The vorticity at which a superconducting disc nucleates in a non-uniform field

The linearized Ginzburg–Landau operator H = (−i∇ − A)² acts on the continuum disc r < 1, with ∂ψ/∂r = 0 at r = 1. The field is B = 10 + 12r², plus a line of 0.5 flux quanta at the centre, where ψ vanishes, so A_φ = 0.5/r + 5r + 3r³. Which angular factor e^(imφ) has the lowest level E, and what is E?

Bounds, including those on the potential, are rounded outwards (lower ones down, upper ones up). Gaps come from the printed numbers.

The enclosed flux is Φ = 0.5 + 5r² + 3r⁴ quanta, and sector m has the potential (m − Φ)²/r². Since 0.5 ≤ Φ ≤ 8.5, any m < 0 or m > 9 has a higher potential everywhere than the nearer of those two, and can't be lowest. Put x = r² and write the radial function as r^|m − 0.5| f(x). For f > 0 obeying the boundary conditions, a sector's lowest level lies within the range of Hf/f (Barta). When its numerator and denominator are expanded in x^j(1 − x)^(n − j), with n the larger degree, Hf/f is a weighted mean of the ratios of their coefficients. Numerical solutions suggest separating the sectors at 9.4.

The potential alone exceeds 10.5 for m = 0.

m = 5: Hf = −4x f″ − 22f′ − (45 + 2x − 30x² − 9x³)f, with f′(1) = −(9/4)f(1).
  f = 115 − 284x + 301x² − 164x³ + 44x⁴ − 4x⁵, f′ = −284 + 602x − 492x² + 176x³ − 20x⁴,
  Hf/f = (1073 − 3102x + 5233x² − 6691x³ + 5582x⁴ − 2119x⁵ − 148x⁶ + 276x⁷ − 36x⁸)/(115 − 284x + 301x² − 164x³ + 44x⁴ − 4x⁵).
The ratios are 1073/115 ≈ 9.33, 5482/636 ≈ 8.62, 13563/1533 ≈ 8.85, 19653/2118 ≈ 9.28, 17162/1849 ≈ 9.28, 9477/1052 ≈ 9.01, 3474/383 ≈ 9.07, 764/82 ≈ 9.32, 68/8 ≈ 8.50, all below 9.4.

m = 1: Hf = −4x f″ − 6f′ − (5 − 22x − 30x² − 9x³)f, with f′(1) = −(1/4)f(1).
  f = 43 − 105x + 105x² − 50x³ + 11x⁴, f′ = −105 + 210x − 150x² + 44x³,
  Hf/f = (415 − 629x + 555x² − 995x³ + 1050x⁴ − 313x⁵ − 120x⁶ + 99x⁷)/(43 − 105x + 105x² − 50x³ + 11x⁴).
The ratios are 415/43 ≈ 9.65, 2276/196 ≈ 11.61, 5496/378 ≈ 14.54, 6870/405 ≈ 16.96, 4565/266 ≈ 17.16, 1697/111 ≈ 15.29, 330/29 ≈ 11.38, 62/4 ≈ 15.50, all above 9.4.

m = 2: Hf = −4x f″ − 10f′ − (15 − 16x − 30x² − 9x³)f, with f′(1) = −(3/4)f(1).
  f = 44 − 110x + 116x² − 59x³ + 13x⁴, f′ = −110 + 232x − 177x² + 52x³,
  Hf/f = (440 − 894x + 1006x² − 1307x³ + 1351x⁴ − 518x⁵ − 141x⁶ + 117x⁷)/(44 − 110x + 116x² − 59x³ + 13x⁴).
The ratios are 440/44 ≈ 10.00, 2186/198 ≈ 11.04, 4882/380 ≈ 12.85, 5713/411 ≈ 13.90, 3703/277 ≈ 13.37, 1583/119 ≈ 13.30, 394/31 ≈ 12.71, 54/4 ≈ 13.50, all above 9.4.

m = 3: Hf = −4x f″ − 14f′ − (25 − 10x − 30x² − 9x³)f, with f′(1) = −(5/4)f(1).
  f = 48 − 121x + 130x² − 68x³ + 15x⁴, f′ = −121 + 260x − 204x² + 60x³,
  Hf/f = (494 − 1175x + 1468x² − 1758x³ + 1756x⁴ − 720x⁵ − 162x⁶ + 135x⁷)/(48 − 121x + 130x² − 68x³ + 15x⁴).
The ratios are 494/48 ≈ 10.29, 2283/215 ≈ 10.62, 4792/412 ≈ 11.63, 5247/447 ≈ 11.74, 3194/303 ≈ 10.54, 1429/130 ≈ 10.99, 382/33 ≈ 11.58, 38/4 ≈ 9.50, all above 9.4.

m = 4: Hf = −4x f″ − 18f′ − (35 − 4x − 30x² − 9x³)f, with f′(1) = −(7/4)f(1).
  f = 51 − 127x + 136x² − 72x³ + 15x⁴ + 2x⁵ − x⁶, f′ = −127 + 272x − 216x² + 60x³ + 10x⁴ − 6x⁵,
  Hf/f = (501 − 1335x + 1878x² − 2087x³ + 1784x⁴ − 718x⁵ − 155x⁶ + 191x⁷ − 12x⁸ − 9x⁹)/(51 − 127x + 136x² − 72x³ + 15x⁴ + 2x⁵ − x⁶).
The ratios are 501/51 ≈ 9.82, 3174/332 ≈ 9.56, 9234/956 ≈ 9.66, 15763/1608 ≈ 9.80, 17066/1753 ≈ 9.74, 12303/1293 ≈ 9.52, 6127/649 ≈ 9.44, 2047/215 ≈ 9.52, 406/43 ≈ 9.44, 38/4 ≈ 9.50, all above 9.4.

m = 6: Hf = −4x f″ − 26f′ − (55 + 8x − 30x² − 9x³)f, with f′(1) = −(11/4)f(1).
  f = 69 − 174x + 187x² − 104x³ + 29x⁴ − 3x⁵, f′ = −174 + 374x − 312x² + 116x³ − 15x⁴,
  Hf/f = (729 − 2202x + 3785x² − 4783x³ + 3911x⁴ − 1504x⁵ − 42x⁶ + 171x⁷ − 27x⁸)/(69 − 174x + 187x² − 104x³ + 29x⁴ − 3x⁵).
The ratios are 729/69 ≈ 10.57, 3630/378 ≈ 9.60, 8783/901 ≈ 9.75, 12509/1228 ≈ 10.19, 10731/1054 ≈ 10.18, 5764/587 ≈ 9.82, 2027/208 ≈ 9.75, 432/43 ≈ 10.05, 38/4 ≈ 9.50, all above 9.4.

m = 7: Hf = −4x f″ − 30f′ − (65 + 14x − 30x² − 9x³)f, with f′(1) = −(13/4)f(1).
  f = 80 − 199x + 202x² − 98x³ + 19x⁴, f′ = −199 + 404x − 294x² + 76x³,
  Hf/f = (770 − 1921x + 3228x² − 4900x³ + 4406x⁴ − 1388x⁵ − 312x⁶ + 171x⁷)/(80 − 199x + 202x² − 98x³ + 19x⁴).
The ratios are 770/80 ≈ 9.63, 3469/361 ≈ 9.61, 7872/688 ≈ 11.44, 9375/727 ≈ 12.90, 5616/467 ≈ 12.03, 2065/184 ≈ 11.22, 534/41 ≈ 13.02, 54/4 ≈ 13.50, all above 9.4.

m = 8: Hf = −4x f″ − 34f′ − (75 + 20x − 30x² − 9x³)f, with f′(1) = −(15/4)f(1).
  f = 101 − 261x + 273x² − 136x³ + 27x⁴, f′ = −261 + 546x − 408x² + 108x³,
  Hf/f = (1299 − 3193x + 4911x² − 7149x³ + 6536x⁴ − 2163x⁵ − 414x⁶ + 243x⁷)/(101 − 261x + 273x² − 136x³ + 27x⁴).
The ratios are 1299/101 ≈ 12.86, 5900/446 ≈ 13.23, 13032/828 ≈ 15.74, 14976/849 ≈ 17.64, 8655/528 ≈ 16.39, 3045/201 ≈ 15.15, 762/43 ≈ 17.72, 70/4 ≈ 17.50, all above 9.4.

m = 9: Hf = −4x f″ − 38f′ − (85 + 26x − 30x² − 9x³)f, with f′(1) = −(17/4)f(1).
  f = 112 − 282x + 281x² − 131x³ + 24x⁴, f′ = −282 + 562x − 393x² + 96x³,
  Hf/f = (1196 − 2546x + 4885x² − 8423x³ + 7258x⁴ − 2025x⁵ − 459x⁶ + 216x⁷)/(112 − 282x + 281x² − 131x³ + 24x⁴).
The ratios are 1196/112 ≈ 10.68, 5826/502 ≈ 11.61, 14725/941 ≈ 15.65, 19672/964 ≈ 20.41, 13356/590 ≈ 22.64, 4987/218 ≈ 22.88, 1094/45 ≈ 24.31, 102/4 ≈ 25.50, all above 9.4.

So the ground state has m = 5. Polynomials fitted to flatten Hf/f about the numerical energies, checked exactly, for it and for m = 4, which lies about 0.547 higher:
degree | E ≥ | E ≤ | m = 4 level ≥ | ≤ | E's gap/splitting | seconds
3 | 4.7 | 12.7 | 5.3 | 12.9 | 15 | 0.01
4 | 8.86 | 9.19 | 9.40 | 9.75 | 0.60 | 0.02
6 | 9.012 | 9.043 | 9.560 | 9.589 | 0.057 | 0.02
8 | 9.02764 | 9.02802 | 9.57447 | 9.57477 | 6.9e-4 | 0.03
11 | 9.02782945 | 9.02782991 | 9.57461998 | 9.57462032 | 8.4e-7 | 0.05

The candidate sectors' lowest levels are about 23.631 (m = 0), 12.229 (m = 1), 12.201 (m = 2), 10.957 (m = 3), 9.575 (m = 4), 9.028 (m = 5), 9.865 (m = 6), 12.370 (m = 7), 16.694 (m = 8) and 22.927 (m = 9). The commutator bound H ≥ B would claim 10, which is false here: it omits a boundary term.

The lowest sector as B is scaled, with the flux line fixed:
factor | m | lower | upper
0.3 | 1 | 1.8454 | 1.8455
0.55 | 2 | 4.3390 | 4.3391
0.85 | 4 | 7.4084 | 7.4085
1 | 5 | 9.0278 | 9.0279
1.1 | 6 | 10.2526 | 10.2527